Ground-state energy of soft matter in the plane with the contact repulsion max(0, 1 − r/1.6)³

Identical classical particles lie in the plane at mean density 1, with the pair energy v(r) = max(0, 1 − r/1.6)³. They may coincide. Bound e₀, the infimum of the energy per particle e over all periodic configurations, with any cell and any number of particles in it.

Bounds are rounded outwards (lower ones down, upper ones up). Unless stated otherwise, gaps come from the printed bounds.

Poisson summation gives, for any smooth and rapidly falling radial h,
e = [ĥ(0) − h(0)]/2 + ½ Σ n (v − h)(r) + ½ Σ m ĥ(k),
where n is the mean number of partners at distance r, m ≥ 0 is the Bragg intensity at |k| > 0 (1 for each reciprocal vector of a lattice), and transforms use exp(−2πik·x). The first term is Cohn and Kumar's bound if h ≤ v and ĥ ≥ 0. Numerically v̂(0) = 0.8042, and v̂ stays above −10⁻⁵ up to k = 4.

The best trial crystal from a wider scan, and four of its rivals, with each pair on a site costing v(0) = 1. Both v and e use the unrounded r, and e covers all shells, with the tail bounded.
crystal | per site | first three r (n) on other sites | v(r) | e, at most
triangular | 1 | 1.075 (6), 1.861 (6), 2.149 (6) | 0.0354, 0, 0 | 0.106245
square | 1 | 1 (4), 1.414 (4), 2 (4) | 0.0527, 0.00157, 0 | 0.10860
honeycomb | 1 | 0.877 (3), 1.52 (6), 1.755 (3) | 0.0921, 0.000127, 0 | 0.1386
triangular | 2 | 1.52 (12), 2.632 (12), 3.039 (12) | 0.000127, 0, 0 | 0.501
square | 2 | 1.414 (8), 2 (8), 2.828 (8) | 0.00157, 0, 0 | 0.507

A certificate of degree 3. With x = 0.8πr² and y = πk²/0.8, the transform takes x, x², x³ times e⁻ˣ to 1 − y, 2 − 4y + y², 6 − 18y + 9y² − y³ times 0.8^(−1) e⁻ʸ. So
h = (0.4351 + 0.1006x + 0.01785x² − 0.009517x³) e⁻ˣ has
ĥ = 0.8^(−1) (0.514298 − 0.000694y − 0.067803y² + 0.009517y³) e⁻ʸ.
Interval arithmetic proves h ≤ v and ĥ ≥ 0. It's nearly tight at r = 1.09 (v = 0.03239, h = 0.03238) and k = 1.1 (ĥ = 1.2×10⁻⁵). With ĥ(0) = 0.64287 it gives e₀ ≥ 0.1038.

Higher degrees, verified in the same way, with the best of five widths. Gaps are relative to the upper bound. The shells (uncertified) are the first with a weight over 0.001 in the relaxed optimum, the cheapest n, m ≥ 0 that obey Poisson's formula to that degree. No configuration need have them.
degree | x/πr² | r (n) | k (m) | lower bound | gap | seconds (for that width)
3 | 0.8 | 1.092 (6.49) | 1.098 (6.83) | 0.10395 | 2.2% | 0.04
7 | 0.8 | 1.058 (5.35), 1.353 (1.2), 1.995 (10.7) | 1.067 (5.79), 1.776 (5.47) | 0.105947 | 0.28% | 0.08
15 | 1 | 1.059 (5.39), 1.356 (1.11), 1.969 (9.58) | 1.066 (5.76), 1.688 (2.91) | 0.106057 | 0.18% | 0.1
27 | 1.5 | 1.059 (5.38), 1.355 (1.12), 1.968 (9.44) | 1.066 (5.76), 1.684 (2.85) | 0.106062 | 0.17% | 0.3
41 | 1.5 | 1.058 (5.36), 1.352 (1.15), 1.967 (9.28) | 1.066 (5.75), 1.681 (2.84) | 0.106063 | 0.17% | 0.5
So 0.106063 ≤ e₀ ≤ 0.106245.

The gap, from unrounded values, shell by shell in the best trial state:
shell | n or m | share of gap
r = 1.075 | 6 | 5.3%
r = 1.861 | 6 | 34.5%
r = 2.149 | 6 | 0.1%
k = 1.075 | 6 | 11.4%
k = 1.861 | 6 | 31.9%
k = 2.149 | 6 | 4.8%
Farther shells supply 12.0%.

The last h also proves e₀ ≥ 0.32208ρ − 0.216017 at every density ρ.

The relaxed optimum ignores that particles are indivisible. Its shells, unrounded, give the count X in a random disc of area 3.4 the variance 0.187, but an integer with that mean has at least 0.24. Averaging (X − 3)(X − 4) ≥ 0 gives Yamada's condition Σ n γ(r) ≥ 8.4, where γ is the overlap of two such windows, which ends at r = 2.081. So h + λγ ≤ v adds 4.2λ to the bound. With λ ≈ 0.0027 and a new h of degree 41, 0.106097 ≤ e₀ ≤ 0.106245, which closes 19% of the gap. The first shells move to r (n) = 1.063 (5.48), 1.313 (0.82), 1.931 (8.12), 2.17 (2.1).